Testing six moments of three qubits

X, Y, Z are Pauli matrices. Does any state have these means?
  (a) ⟨X₃⟩ = 0, ⟨Y₁Y₃⟩ = −0.4, ⟨Z₁Z₂⟩ = 0.5, ⟨X₁Z₂X₃⟩ = −0.1, ⟨X₁Z₂Z₃⟩ = −0.8, ⟨Z₁Z₂X₃⟩ = −0.1
  (b) ⟨X₃⟩ = 0, ⟨Y₁Y₃⟩ = 0.4, ⟨Z₁Z₂⟩ = 0.6, ⟨X₁Z₂X₃⟩ = −0.4, ⟨X₁Z₂Z₃⟩ = 0.4, ⟨Z₁Z₂X₃⟩ = 0
  (c) ⟨X₃⟩ = −0.4, ⟨Y₁Y₃⟩ = 0.4, ⟨Z₁Z₂⟩ = 0.2, ⟨X₁Z₂X₃⟩ = −0.4, ⟨X₁Z₂Z₃⟩ = −0.8, ⟨Z₁Z₂X₃⟩ = −0.4
  (d) ⟨X₃⟩ = 0.8, ⟨Y₁Y₃⟩ = 0.3, ⟨Z₁Z₂⟩ = 0.8, ⟨X₁Z₂X₃⟩ = −0.1, ⟨X₁Z₂Z₃⟩ = 0.6, ⟨Z₁Z₂X₃⟩ = 0.4

(a) For A = x₁ + x₂·Z₁Z₂ + x₃·X₃ + x₄·iY₁X₃ + x₅·iY₁Z₃ with real x, every state has ⟨A†A⟩ = xᵀMx ≥ 0. Here Mᵢⱼ is the real part of ⟨Oᵢ†Oⱼ⟩, for the operators O in A:
  M₁₁ = 1; M₁₂ = ⟨Z₁Z₂⟩; M₁₃ = ⟨X₃⟩; M₁₄ = 0; M₁₅ = 0
  M₂₂ = 1; M₂₃ = ⟨Z₁Z₂X₃⟩; M₂₄ = ⟨X₁Z₂X₃⟩; M₂₅ = ⟨X₁Z₂Z₃⟩
  M₃₃ = 1; M₃₄ = 0; M₃₅ = ⟨Y₁Y₃⟩
  M₄₄ = 1; M₄₅ = 0
  M₅₅ = 1
With the given numbers, M = [[1, 0.5, 0, 0, 0], [0.5, 1, −0.1, −0.1, −0.8], [0, −0.1, 1, 0, −0.4], [0, −0.1, 0, 1, 0], [0, −0.8, −0.4, 0, 1]]. No principal 2 × 2 minor is negative. Completing squares,
  10xᵀMx = (5/2)(2x₁ + x₂)² + (1/10)(−x₂ + 10x₄)² + (2/5)(−4x₂ − 2x₃ + 5x₅)² + (21/10)(−x₂ + 2x₃)² − (11/10)x₂².

The squared forms are independent, so a negative coefficient makes xᵀMx negative for some x, and no state has these means. For example, A = 1 − 2Z₁Z₂ − X₃ − 2iY₁Z₃ demands 10 − 4⟨Z₁Z₂⟩ − 2⟨X₃⟩ + 4⟨Z₁Z₂X₃⟩ + 8⟨X₁Z₂Z₃⟩ + 4⟨Y₁Y₃⟩ ≥ 0, but 10 − 4·0.5 + 4·(−0.1) + 8·(−0.8) + 4·(−0.4) = −0.4.

(b) With the given numbers, M = [[1, 0.6, 0, 0, 0], [0.6, 1, 0, −0.4, 0.4], [0, 0, 1, 0, 0.4], [0, −0.4, 0, 1, 0], [0, 0.4, 0.4, 0, 1]]. Completing squares,
  5xᵀMx = (1/5)(5x₁ + 3x₂)² + (1/5)(5x₃ + 2x₅)² + (1/5)(−2x₂ + 5x₄)² + (1/15)(6x₂ + 5x₅)² + (38/15)x₅².

No square has a negative coefficient, which proves nothing by itself. But the means are those of 2|↑↑↑⟩ − |↑↓↓⟩ + |↓↑↑⟩ − 2|↓↓↑⟩ (with Z = 1 on ↑), of squared norm 10.

(c) With the given numbers, M = [[1, 0.2, −0.4, 0, 0], [0.2, 1, −0.4, −0.4, −0.8], [−0.4, −0.4, 1, 0, 0.4], [0, −0.4, 0, 1, 0], [0, −0.8, 0.4, 0, 1]]. Completing squares,
  5xᵀMx = (1/5)(−2x₂ + 5x₄)² + (1/5)(5x₁ + x₂ − 2x₃)² + (4/25)(5x₂ − 2x₃ − 5x₅)² + (1/25)(2x₃ + 5x₅)² + (17/5)x₃².

The means pass, and are those of 2|↑↑↑⟩ − |↑↑↓⟩ − |↑↓↑⟩ + |↑↓↓⟩ − |↓↑↑⟩ − |↓↑↓⟩ − |↓↓↓⟩, of squared norm 10.

(d) With the given numbers, M = [[1, 0.8, 0.8, 0, 0], [0.8, 1, 0.4, −0.1, 0.6], [0.8, 0.4, 1, 0, 0.3], [0, −0.1, 0, 1, 0], [0, 0.6, 0.3, 0, 1]]. Completing squares,
  10xᵀMx = (1/10)(−x₂ + 10x₄)² + (2/5)(5x₁ + 4x₂ + 4x₃)² + (1/10)(−4x₂ + 6x₃ + 5x₅)² + (1/30)(16x₂ + 15x₅)² − (199/30)x₂².

No state has these means: A = 1 − Z₁Z₂ − X₃ + iY₁Z₃ demands 4 − 2⟨Z₁Z₂⟩ − 2⟨X₃⟩ + 2⟨Z₁Z₂X₃⟩ − 2⟨X₁Z₂Z₃⟩ − 2⟨Y₁Y₃⟩ ≥ 0, but 4 − 2·0.8 − 2·0.8 + 2·0.4 − 2·0.6 − 2·0.3 = −0.2.